Two-sided bounds on the π ionization energies of cytosine

Cytosine, C₄H₅N₃O, is the planar ring NH–C(O)–N–C(NH₂)–CH–CH, numbered 1 to 6 in that order, with O7 on C2 and N8 on C4. The ring atoms lie on a circle in the yz plane, with z pointing from its centre to N1 and numbers increasing from +z towards +y, and outside bonds are radial (120° angles within substituents). It has N1–C2 = 1.41, C2–N3 = 1.39, N3–C4 = 1.32, C4–C5 = 1.44, C5–C6 = 1.36, C6–N1 = 1.36, C2–O7 = 1.22, C4–N8 = 1.35, N–H = 1.01 and C–H = 1.09 Å. Ĥ is the Coulomb Hamiltonian of 10 π electrons (48 more are frozen) in 8 orbitals: π₁² π₂² π₃² π₄² π₅² of Hartree–Fock (RHF) in cc-pVDZ, and the 3 virtual π combinations closest to the STO-3G space. Its rounded integrals define a finite-basis problem, not the continuum one. Energies are in eV, with totals counted from E(RHF) = −392.645 Eh. The Fock levels are π₁ −16.76 (28% on N1), π₂ −14.53 (43% on N8), π₃ −13.04 (36% on O7), π₄ −10.25 (41% on N8), π₅ −9.01 (30% on C5), π₆ 5.25 (37% on C6), π₇ 7.31 (38% on C2) and π₈ 11.61 (23% on C4). Percentages are uncertified weights of orbitals on atoms and, below, of vectors in excitations i → a of the RHF determinant (only the largest are listed).

ψ is the lowest of 1176 ¹A′ states (in Cs). Bound the vertical ionization energies I₁ ≤ I₂ ≤ …, counted within each symmetry, to ²A″ states of C₄H₅N₃O⁺ in the same orbitals, with trial spaces of up to n + 1 holes and n particles (1h, 2h1p, …) and sharp floors under higher levels. Bounds are rounded outwards. Widths are taken from the printed bounds; other table entries, intermediate steps and diagnostics use unrounded values.

As exceptions, the intervals for I + ε and comparisons between bounds come from the printed numbers. In the tables, the Ritz value θ₁ is an upper bound, and so is rounded up.

A converged Temple bound fixes ψ's energy at −1.6509. Counted from there, Ritz values θ_j are upper bounds on I_j. Let W be the Gram matrix of their residuals, with W₁₁ = σ₁². Let β_m be level m + 1, rounded down after an untimed diagonalization and proved by a Cholesky factorization, so that I_(m+1) ≥ β_m. If θ_m < β_m, the eigenvalues of the m×m matrix θ_j δ_jk − W_jk/√((β_m − θ_j)(β_m − θ_k)) are lower bounds on I₁ to I_m (Lehmann; Temple for m = 1).

²A″ has 2352 states, beginning with 85% π₅ hole, 85% π₄ hole, 72% π₃ hole and 74% π₂ hole, and β₁ = 9.29, β₂ = 11.52 and β₃ = 12.97. The bare π₅ hole has θ = 9.008 + 1.651, and 35% of its variance is from 2h1p terms; its largest part is 8.3% π₃ π₅ → π₇. At 3h2p, θ₁ = 8.320, θ₂ = 9.461, W₁₁ = 6.048, W₂₂ = 6.596 and |W₁₂| = 0.2436. Temple gives I₁ ≥ 8.320 − 6.048/(9.29 − 8.320) ≈ 2.08. For m = 2 the diagonal is 8.320 − 6.048/3.200 = 6.43 and 9.461 − 6.596/2.059 = 6.26, and the coupling 0.2436/√(3.200×2.059) = 0.0949, so I₁ ≥ 6.21 and I₂ ≥ 6.47.
space | size | ms | θ₁ | σ₁ | I₁ ≥ (m = 1) | I₁ ≥ (m = 2) | I₁ ≥ (m = 3) | I₂ without β₁ | I₃ without β₂
1h | 5 | 21 | 10.66 | 6.97 | – | – | – | ≤ 11.91 | ≤ 14.69
2h1p | 80 | 20 | 9.55 | 6.02 | – | −48.01 | – | [−8.79, 10.86] | ≤ 13.01
3h2p | 470 | 36 | 8.33 | 2.46 | 2.08 | 6.21 | 4.77 | [7.10, 9.47] | [7.59, 11.78]
4h3p | 1280 | 310 | 8.21 | 1.43 | 6.32 | 7.58 | 7.77 | [8.61, 9.35] | [10.05, 11.58]
5h4p | 2027 | 1900 | 8.168 | 0.351 | 8.057 | 8.130 | 8.142 | [9.253, 9.294] | [11.39, 11.54]
6h5p | 2312 | 2800 | 8.1663 | 0.136 | 8.1498 | 8.1607 | 8.1623 | [9.2830, 9.2913] | [11.517, 11.530]
At 4h3p, m = 3 is 4.3 times as tight as Temple.

The best bounds, including those from β, compare with Koopmans' theorem (ε is the Fock level, as rounded) as follows, for the distinct tabulated levels enclosed to within 2 eV:
state | largest part | I | width/I | Koopmans' −ε | I + ε
1 ²A″ | 85% π₅ hole | [8.1623, 8.1663] | 0.049% | 9.01 | [−0.8477, −0.8437]
2 ²A″ | 85% π₄ hole | [9.29, 9.2913] | 0.014% | 10.25 | [−0.9600, −0.9587]
3 ²A″ | 72% π₃ hole | [11.52, 11.530] | 0.087% | 13.04 | [−1.520, −1.510]